⁸¹Ga in the f5/2–p3/2–p1/2–g9/2 shell model with a surface delta force

⁸¹Ga is modelled as three protons outside an inert ⁷⁸Ni core, in the finite basis of the orbits 0f5/2, 1p3/2, 1p1/2 and 0g9/2 at ε = 0, 1.1, 2.5 and 4 MeV. They interact only through the surface delta force −4πA δ(Ω₁₂), with all radial integrals set to 1 and A = 0.2 MeV. Bound the ground-state energy E, the lowest of 163 levels.

After allowing for any numerical error, bounds are rounded outwards (lower ones down, upper ones up). Gaps come from the printed numbers.

Some diagonal elements of the interaction V, in MeV:
f5/2–f5/2, J = 0, 2, 4: −0.60, −0.14, −0.06
f5/2–p3/2, J = 1…4: 0, −0.07, 0, −0.23
f5/2–p1/2, J = 2, 3: −0.24, 0
p3/2–p3/2, J = 0, 2: −0.40, −0.08
p3/2–p1/2, J = 1, 2: 0, −0.16
p1/2–p1/2, J = 0: −0.20
Between J = 0 pairs in f5/2, p3/2, p1/2, g9/2, V ≈ [−0.60, −0.49, −0.35, −0.77; −0.49, −0.40, −0.28, −0.63; −0.35, −0.28, −0.20, −0.45; −0.77, −0.63, −0.45, −1.00].

Average over all determinants of (f5/2)³. Pair counts times means of the unrounded V are 3·(−0.120) for f5/2–f5/2. With Σε = 0, this centroid, which E can't exceed, is about −0.36.

H is the sum over 3 pairs of V + (ε₁ + ε₂)/2, whose lowest eigenvalues are at least −1.068 (J = 0⁺), −0.246 (J = 2⁺), −0.094 (J = 4⁺) and 0.347 (J = 4⁺). So E ≥ 3·(−1.068) ≥ −3.21. By Sasaki's bound one pair state holds at most (3 − 1)/2 = one pair, so filling the multiplets gives E ≥ 1·(−1.068) + 2·(−0.246) ≥ −1.56.

Minimizing ⟨H⟩ over two-body density matrices that obey necessary conditions gives a lower bound. Coupled to good angular momentum, the matrix has 65 entries. D, Q and G require ⟨O†O⟩ ≥ 0 for O = aa, a†a† and a†a, and T1 and T2 require ⟨O†O + OO†⟩ ≥ 0 for a†a†a† and a†a†a, in blocks labelled by the rank and parity of O. Where a row's optimum clearly violates a block not yet imposed, one is named.
conditions | blocks, largest size | E ≥ | gap | violated eigenvalue | time
D | 13, 6 | −3.21 | 110% | G(1⁺): −0.40 | 30 ms
DQ | 26, 6 | −3.21 | 110% | G(1⁺): −0.40 | 60 ms
DG | 29, 9 | −1.23 | 20% | T1(9/2⁻): −0.071 | 0.1 s
DQG | 42, 9 | −1.23 | 20% | T1(9/2⁻): −0.071 | 0.1 s
+T1 | 63, 16 | −1.17 | 18% | T2(1/2⁻): −0.013 | 0.3 s
+T2 | 88, 50 | −1.14 | 16% | – | 2 s
From above, Hartree–Fock (0.2 s) gives −0.47 and diagonalization in the better parity sector (87 states, 10 ms) gives −0.78. So −1.14 ≤ E ≤ −0.78 MeV, with the lower bound from the +T2 row, whose own certificate isn't printed. Gaps to that upper bound are shares of 2.20 MeV, the depth of V's lowest eigenvalue.

In the trial state, the DQG certificate's squares make up its gap of 0.45 MeV (G 99%, D 1%). Of its 16 G blocks, these matter most. Listed, from unrounded values, are the lowest eigenvalue at the DQ optimum, the MeV lost if the block is dropped, its squares' value in the trial state, and the main transitions in its leading square.
block | eigenvalue | loss | value | transitions
(1⁺) | −0.40 | 0.12 | 0.21 | 98% g9/2→g9/2
(3⁺) | −0.40 | 0.097 | 0.15 | 96% g9/2→g9/2
(2⁻) | −0.05 | 0.0051 | 0.01 | 99% g9/2→f5/2

The orbits' occupations (uncertified), and the number of pairs in the fullest J = 0 state, with I the total spin:
optimum | f5/2 | p3/2 | p1/2 | g9/2 | pairs | ⟨I²⟩
DQ | 2.37 | 0.38 | 0.07 | 0.18 | 3.00 | −26.6
DQG | 2.80 | 0.14 | 0.02 | 0.04 | 1.28 | 0.0
+T1 | 2.64 | 0.27 | 0.03 | 0.06 | 1.26 | 0.009
+T2 | 2.59 | 0.33 | 0.03 | 0.06 | 1.28 | 0.04
Hartree–Fock | 2.99 | 0.01 | 0.004 | 0 | 0.33 | 8.8
diagonalization | 2.89 | 0.08 | 0.01 | 0.02 | 0.68 | 8.8
The +T2 optimum is still no state, as an odd number of nucleons has ⟨I²⟩ ≥ 3/4.

The lowest level of each of these spins, with the same H, has these two lower bounds and upper bound:
I | DQG | +T2 | E ≤
1/2 | −1.21 | −1.13 | 0.73
3/2 | −1.14 | −1.05 | −0.42
5/2 | −1.02 | −0.88 | −0.78
7/2 | −0.83 | −0.64 | 0.63
9/2 | −0.57 | −0.30 | −0.27
11/2 | −0.02 | 0.43 | 0.67
13/2 | 1.00 | 1.32 | 3.51
These figures can't order I = 1/2 or 3/2 against I = 5/2. Above the I = 5/2 level, I = 9/2 lies at 0.48 to 0.61, I = 7/2 lies at 0.14 to 1.51 and I = 11/2 lies at 1.21 to 1.55 MeV, and I = 13/2 lies above it too.